Weighted clusters for the spin-1 Heisenberg model on the frustrated bilayer triangular lattice, J = (1, 0.8, 0.4)

Spins 1 sit on the infinite frustrated bilayer triangular lattice. Its 2D cell has two sites (A1, A2), and A1(1,0) is A1 shifted by (1,0) cells. Each cell's 13 bonds form three symmetry classes:
class 1, J₁ = 1: A1–A1(1,0), A1–A1(0,1), A1–A1(1,−1), A2–A2(1,0), A2–A2(0,1), A2–A2(1,−1) (in a layer, making separate nets)
class 2, J₂ = 0.8: A1–A2 (rungs, making dimers)
class 3, J₃ = 0.4: A1–A2(1,0), A1–A2(−1,0), A1–A2(0,1), A1–A2(0,−1), A1–A2(1,−1), A1–A2(−1,1) (diagonals between the layers, making a connected net)
H = Σ J Sᵢ·Sⱼ counts each bond once, with ħ = 1. Bound the ground-state energy per site, e.

Bounds are rounded outwards (lower ones down, upper ones up), and a tiny safety margin can shift even round values. Unless stated otherwise, gaps and percentages come from the printed numbers.

Let c₁, c₂, c₃ be the means of ⟨S·S⟩ over each class. Then e = 3c₁ + 0.4 c₂ + 1.2 c₃. Adding angular momenta shows −c₂ ≥ −1 on a bond, 3c₁ ≥ −3 on a triangle (A1, A1(1,0), A1(0,1)) and 6c₁ + 3c₂ + 6c₃ ≥ −6 on a 6-site simplex (A1, A2, A1(1,0), A1(0,1), A2(1,0), A2(0,1)). Multiplying by 0.2, 0.6 and 0.2 and summing gives e ≥ −3.2000.

Any state bounds e from above. These repeat a unit along the given cell vectors, perhaps with commuting or disjoint gates on top, so that interval arithmetic can evaluate them on the infinite lattice.
optimized unit | repeated by | e ≤
six unentangled spins | (1,1) (1,−2) | −1.7 + 10⁻⁶
six spins with 39 commuting gates exp(−iθSᶻSᶻ), one a bond, in local axes | (1,1) (1,−2) | −1.9336
two 9-site clusters | (3,0) (0,3) | −1.8582
two 9-site clusters joined by six 3-site gates | (3,0) (0,3) | −1.9389

For Anderson's cluster bound, spread one cell's total couplings, 6 for c₁, 0.8 for c₂ and 2.4 for c₃, over the matching terms in a cluster, to make an operator W. Averaged over its symmetry copies, ⟨W⟩ = 2e in the ground state, so e ≥ λ/2 for its lowest eigenvalue λ. The weights can be tuned, and other terms added with weights that cancel over equivalent places, since neither changes that average. These are six of 43 clusters tried with tuned weights, each the best trade-off of bound and simplicity in its size range, except V, picked as a weaker contrast:
I, a tetrahedron: A1, A2, A2(1,0), A2(0,1)
II, A1 with four of its 13 neighbours: A1, A1(−1,0), A2, A1(0,−1), A1(−1,1)
III, a 5-site simplex with two of its 19 neighbours: A1, A2, A1(1,0), A2(1,0), A2(0,1), A2(1,1), A2(−1,1)
IV, a 5-site simplex with three of its 19 neighbours: A1, A2, A1(1,0), A2(1,0), A2(0,1), A2(1,−1), A2(1,1), A2(−1,1)
V, A1 with seven of its 13 neighbours: A1, A2, A1(1,0), A1(−1,0), A1(0,1), A1(0,−1), A1(1,−1), A1(−1,1)
VI, a 6-site simplex with four of its 18 neighbours: A1, A2, A1(1,0), A1(0,1), A2(1,0), A2(0,1), A1(1,1), A1(1,−1), A2(1,1), A2(1,−1)

The table has certified lower bounds on e, with the number of free weights in brackets. The gap is from a row's best bound to the best trial state's energy, relative to that energy's magnitude, 1.9389.
cluster | sites | bonds by class | equal weights | tuned weights | added pair terms | added four-site terms | gap | seconds
I | 4 | 3+1+2 | −3.4001 | −3.1008 (1) | −3.0972 (2) | none free | 60% | <0.1
II | 5 | 5+1+3 | −3.2001 | −2.7995 (3) | −2.7850 (6) | −2.7686 (7) | 43% | 0.2
III | 7 | 8+2+6 | −3.2674 | −2.4603 (6) | −2.4453 (12) | −2.4303 (23) | 25% | 0.9
IV | 8 | 10+2+8 | −2.8175 | −2.4474 (8) | −2.4303 (20) | −2.4187 (71) | 25% | 7
V | 8 | 12+1+6 | −2.9544 | −2.4550 (1) | −2.4517 (2) | none free | 26% | 0.5
VI | 10 | 14+5+14 | −2.7289 | −2.3844 (8) | −2.3623 (16) | not run | 22% | 16
On VI, tuned weights close 44% of the gap from −2.7289 and added pair terms 2.8%.

Number the sites of VI from 1 to 10. Each row's terms share its weight evenly.
for | terms | equal weight | mean in a ground state of that W | tuned weight
c₁ | 1–3, 2–5, 3–4, 5–6 | 12/7 | −0.023 | 2.71
c₁ | 1–4, 2–6 | 6/7 | −1.333 | 0.62
c₁ | 1–8, 2–10, 4–7, 6–9 | 12/7 | −1.287 | 1.01
c₁ | 3–7, 3–8, 5–9, 5–10 | 12/7 | −0.982 | 1.66
c₂ | 1–2, 4–6 | 0.32 | 0.734 | 0.35
c₂ | 3–5 | 0.16 | 0.425 | 0.14
c₂ | 7–9, 8–10 | 0.32 | 0.565 | 0.31
c₃ | 1–5, 2–3, 3–6, 4–5 | 24/35 | 0.015 | 1.05
c₃ | 1–6, 2–4 | 12/35 | −0.785 | 0.26
c₃ | 1–10, 2–8, 4–9, 6–7 | 24/35 | −0.668 | 0.55
c₃ | 3–9, 3–10, 5–7, 5–8 | 24/35 | −0.223 | 0.54
Equal weights let c₁ be −1.333 on 1–4 but −0.023 on the equivalent 1–3. Tuning gives these two terms the weights 0.31 and 0.68, and both means become −0.736 in a mixture of the tuned W's lowest states. For total Sᶻ = 0, 1, 2, 3, 4, W's lowest levels are −4.7689, −4.7689, −4.7689, −4.7613, −4.6164, and no other sector goes below the least of them. With these rounded weights, interval Cholesky factorization proves W ≥ −4.7690, so e ≥ −2.3845. The table's −2.3844 comes from a separate certificate, with the weights tuned to seven decimals.

That optimum still tells apart operators that the lattice makes equivalent. Added terms equalize the sets (a) and (b) in turn, each the best of up to four tried, using five of the eight further free weights.
set | added terms | mean just before its turn | weight
(a) | (S·S)² on 1–3, 2–5, 3–4, 5–6 | 1.467 | −0.36
(a) | (S·S)² on 1–4, 2–6 | 1.673 | 0.15
(a) | (S·S)² on 1–8, 2–10, 4–7, 6–9 | 1.442 | −0.07
(a) | (S·S)² on 3–7, 3–8, 5–9, 5–10 | 1.660 | 0.28
(b) | (S·S)² on 1–2, 4–6 | 1.039 | −0.01
(b) | (S·S)² on 3–5 | 1.030 | −0.1
(b) | (S·S)² on 7–9, 8–10 | 1.053 | 0.11
The eleven earlier weights are now 2.47, 0.76, 1.11, 1.66, 0.52, −0.03, 0.31, 0.89, 0.4, 0.57, 0.54. With this rounding, W ≥ −4.7251, so e ≥ −2.3626, a gain of 0.0219. With unrounded weights, the two steps bring 97% and 3% of the gain. The table's −2.3623 comes from a separate certificate, with all 16 free weights tuned to seven decimals.

The best lower bound is the table's entry for VI with added pair terms, whose certificate isn't printed. So −2.3623 ≤ e ≤ −1.9389, which is 0.2389 to 0.6623 below the unentangled state's −1.7.
uncertified mean | optimum of cluster VI | best trial state | difference × coefficient in e
c₁ | −0.7177 | −0.5905 | 0.3816
c₂ | 0.7714 | 0.8335 | 0.0248
c₃ | −0.4314 | −0.4173 | 0.0169
The last column adds up to 0.4233, which differs from cluster VI's gap of 0.4234 owing to rounding.

Retuning cluster IV, without added terms, at other values of J₃ gives these bounds, beside its uncertified means:
J₃ | e ≥ | c₁ | c₂ | c₃
−0.2 | −2.8682 | −0.69 | −1.23 | 0.50
0 | −2.5717 | −0.70 | −1.18 | 0.49
0.2 | −2.3072 | −0.72 | −0.71 | 0.25
0.6 | −2.8147 | −0.68 | 0.99 | −0.65
0.8 | −3.2172 | −0.66 | 1.00 | −0.68
1.2 | −4.0558 | −0.63 | 0.96 | −0.71
Used as a trial state at another J₃, the original ground state has energy e + (3c₃)(J₃ − 0.4), which can't be below that row's bound. Since e ≤ −1.9389, J₃ = 1.2 gives c₃ ≥ (−4.0558 + 1.9389)/2.4 ≥ −0.883 and J₃ = −0.2 gives c₃ ≤ (−2.8682 + 1.9389)/(−1.8) ≤ 0.517.